Gap of an XYZ ferromagnet at its factorizing field on the centred square lattice

Spins ½ sit on the centred square lattice (each corner site has 4 axial bonds and 4 diagonal bonds; each centre site has 4 diagonal bonds). H sums a term h over the bonds: P + (1/2)Q on axial bonds and P + Q on diagonal bonds, where P projects on |↑↑⟩ − 3|↓↓⟩ and Q on the singlet. Bound the least nonzero level Δ in the limit of large tori.

All bounds are rounded outwards (lower ones down, upper ones up). The percentage width comes from the printed bounds.

In Pauli matrices, h = 3/8 − (11/40)XX′ + (1/40)YY′ + (1/8)ZZ′ − (1/5)(Z + Z′) on axial bonds and h = 1/2 − (2/5)XX′ − (1/10)YY′ − (1/5)(Z + Z′) on diagonal bonds. The two uniform products of |↑⟩ ± (√3/3)|↓⟩ have zero energy, and overlap by 1/2 per site.

Upper bounds. Call one ground state's spin 0 and the orthogonal spin 1. Then h on axial bonds gives 01 the energy 11/20 and 11 the energy 2/5, with amplitude 1/20 for 01 ↔ 10 and −√3/5 for 01 ↔ 11; h on diagonal bonds gives 01 the energy 4/5 and 11 the energy 2/5, with amplitude −1/5 for 01 ↔ 10 and −√3/5 for 01 ↔ 11. Waves of a few flips become orthogonal to both ground states on large tori. One flip spread evenly over all sites costs 2 × 3/5 + 4 × 3/5 = 18/5. The normalized uniform waves of one flip on corner sites, one flip on centre sites, two on axial bonds and two on diagonal bonds have the matrix [[28/5,−4/5,−2√6/5,−2√3/5], [−4/5,16/5,0,−2√3/5], [−2√6/5,0,101/10,−2√2/5], [−2√3/5,−2√3/5,−2√2/5,15/2]], whose lowest level gives Δ ≤ 2.78. The best one-flip Bloch wave found gives Δ ≤ 2.96. Bloch waves of all configurations within 1, 2, 3 moves of one flip (8, 50, 323 per cell, 0.2 s) give 2.78, 2.75, 2.74, and 93.4% of the best one's weight is on single flips. Allowing up to 4 moves gains nothing in the first 3 digits.

Lower bounds come from H² ≥ γH. In H², products of disjoint bonds are ≥ 0, and adjacent ones obey {h,h′} ≥ −c(h + h′), with c set by the worse parity sector of three spins:
axial then axial, on ↑↑↑, ↓↓↑, ↓↑↓, ↑↓↓: h + h′ = [[4,−6,0,−6], [−6,23,−5,0], [0,−5,10,−5], [−6,0,−5,23]]/20, {h,h′} = [[8,−42,60,−42], [−42,180,−115,61], [60,−115,50,−115], [−42,61,−115,180]]/400, c = (−7 + 3√41)/40 ≤ 0.306
axial then diagonal, on ↑↑↑, ↓↓↑, ↓↑↓, ↑↓↓: h + h′ = [[4,−6,0,−6], [−6,28,−10,0], [0,−10,15,−5], [−6,0,−5,23]]/20, {h,h′} = [[4,−36,45,−21], [−36,180,−115,43], [45,−115,50,−70], [−21,43,−70,90]]/200, c = 0.3821 ≤ 0.383
diagonal then diagonal, on ↑↑↑, ↓↓↑, ↓↑↓, ↑↓↓: h + h′ = [[2,−3,0,−3], [−3,14,−5,0], [0,−5,10,−5], [−3,0,−5,14]]/10, {h,h′} = [[1,−9,15,−9], [−9,45,−35,17], [15,−35,25,−35], [−9,17,−35,45]]/50, c = 2/5
Also (1/2)h ≤ h² ≤ h on axial bonds and h² = h on diagonal bonds. So the weakest bonds, the axial ones, are left with γ = 1/2 − 6 × 0.306 − 8 × 0.383 ≈ −4.4, which proves nothing.

Knabe's argument squares the star of bonds at each site, which counts each adjacent pair once and each h² twice. The star of 8 at corner sites has gap ≥ 0.51 and the star of 4 at centre sites has gap ≥ 0.558 (a root of 25x³ − 130x² + 183x − 66). Then the weakest bonds, the axial ones, are left with γ = 0.51 + 0.51 − 1, and Δ ≥ 0.02.
The triangles of bonds have gap 11/10. Square each instead, correct the count of h², and pay c for the adjacent pairs left over. Then the weakest bonds, the axial ones, are left with γ = 2 × 1.1 − 1 − 6 × 0.306 − 4 × 0.383 ≈ −2.2, which proves nothing.

A semidefinite program instead splits H² − γH, sharing out its nearby products and each P and Q among clusters so that every cluster's operator is ≥ 0:
clusters added | shapes so far | unknown weights | Δ ≥ | seconds
three connected sites | 7 | 18 | fails (≈ −1.2) | 0.04
a site with its neighbours and all their mutual bonds | 9 | 54 | 1.78 | 5
loops of 3 and 4 sites | 10 | 58 | 1.78 | 6
all connected sets of 4 | 31 | 245 | 1.78 | 6
all connected sets of 5 | 123 | 1630 | 2.05 | 15
two loops with a common bond, up to 7 sites | 124 | 1644 | 2.08 | 14
Without the products of disjoint bonds, the last row would give 0.659.

So 2.08 ≤ Δ ≤ 2.74, a width of 24% of the upper bound.